A strict-correlation bound on the ground state of four electrons hopping on 9 sites of a square lattice

A finite lattice model has four spin-½ electrons, at most two per site. The sites are A (1,0), B (2,0), C (0,1), D (1,1), E (2,1), F (0,2), G (1,2), H (2,2), J (3,2):

    A B
  C D E
  F G H J

The softened Coulomb pair energy 240/(r + 1) is rounded to w = 120, 99, 80, 74, 63, 60, 58 at squared distances r² = 1, 2, 4, 5, 8, 9, 10. A pair on one site has w = 240. With n_i counting the particles on site i, the Hamiltonian is Ĥ = T + W, where W is the total repulsion and T hops with amplitude −t = −20 along the bonds AB, AD, BE, CD, CF, DE, DG, EH, FG, GH, HJ. E₀ is its lowest eigenvalue.

Bounds are rounded outwards (lower ones down, upper ones up). Gaps come from the printed numbers.

The pair energies are
    A   B   C   D   E   F   G   H   J
A 240 120  99 120  99  74  80  74  63
B     240  74  99 120  63  74  80  74
C         240 120  80 120  99  74  58
D             240 120  99 120  99  74
E                 240  74  99 120  99
F                     240 120  80  60
G                         240 120  80
H                             240 120
J                                 240

Upper bounds. Without hopping, the best configuration (list of occupied sites) is BCFJ, with repulsion 74 + 63 + 74 + 120 + 58 + 60 = 449, so E₀ ≤ 449. A trial vector from diagonalizing 1296 states of least |S_z| gives E₀ ≤ 367.63, with ⟨n⟩ = A 0.36, B 0.64, C 0.45, D 0.29, E 0.17, F 0.67, G 0.33, H 0.19, J 0.89 (rounding makes them total 3.99). Gaps are relative to the 81.37 that hopping gains.

Lower bounds. For any potential u, Ĥ = (T + Σ u_i n_i) + (W − Σ u_i n_i). The first part describes free fermions, and is at least the sum of its lowest filled levels, which are rounded down here. The second is classical, and is at least its minimum over the 414 configurations.
1. Take u = 0. The filled levels sum to −2·54.31 − 2·28.29 = −165.20. The classical minimum is 449, at BCFJ. So E₀ ≥ 283.80 (gap 103%).
2. Take the mean field of the trial occupations, Σ_{j≠i} w_ij ⟨n_j⟩ + 120⟨n_i⟩, rounded and shifted: u = (31, 19, 33, 75, 66, 20, 55, 52, 0). The filled levels sum to −2·11.69 − 2·4.80 = −32.98. The classical minimum is 521 − 169 = 352, at AEFH (tied with AEFJ and BCGJ). So E₀ ≥ 319.02 (gap 60%).
3. Maximize over u, which is Kohn–Sham theory with the strictly correlated functional, and round: u = (23, 15, 26, 57, 49, 13, 34, 51, 0). The filled levels sum to −2·19.95 − 2·7.00 = −53.90. The classical minimum is 469 − 85 = 384, at AEFJ (tied with AFHJ, BCGJ, BDFH and BDFJ). So E₀ ≥ 330.10 (gap 46%).

Before u is rounded, mixtures of the free ground states and of the classical minima share one density, A 0.41, B 0.59, C 0.34, D 0.25, E 0.20, F 0.66, G 0.34, H 0.24, J 0.98 (uncertified; rounding makes them total 4.01). The gap of 37.53 has two sources: the trial vector lies 15.51 above step 3's sum of levels and 22.02 above its classical minimum. Eight of the vector's likeliest configurations are
configuration | repulsion W | Σu | W − Σu above its minimum | probability
BDFJ | 99 + 63 + 74 + 99 + 74 + 60 = 469 | 85 | 0 | 0.103
BCFJ | 74 + 63 + 74 + 120 + 58 + 60 = 449 | 54 | 11 | 0.093
BCGJ | 74 + 74 + 74 + 99 + 58 + 80 = 459 | 75 | 0 | 0.088
BFGJ | 63 + 74 + 74 + 120 + 60 + 80 = 471 | 62 | 25 | 0.062
ABFJ | 120 + 74 + 63 + 63 + 74 + 60 = 454 | 51 | 19 | 0.043
ADFJ | 120 + 74 + 63 + 99 + 74 + 60 = 490 | 93 | 13 | 0.039
AEFJ | 99 + 74 + 63 + 74 + 99 + 60 = 469 | 85 | 0 | 0.039
ACGJ | 99 + 80 + 63 + 99 + 58 + 80 = 479 | 83 | 12 | 0.034

Changing the hopping, with u optimized anew and each gap relative to that hopping's gain:
t | E₀ ≥, with u = 0 | E₀ ≥, best u | E₀ ≤ | gap
2 | 432.4 | 443.26 | 447.91 | 427%
8 | 382.9 | 411.09 | 431.67 | 119%
20 | 283.8 | 330.10 | 367.63 | 46%
80 | −211.8 | −132.05 | −70.38 | 12%
200 | −1202.8 | −1112.38 | −1027.86 | 5.7%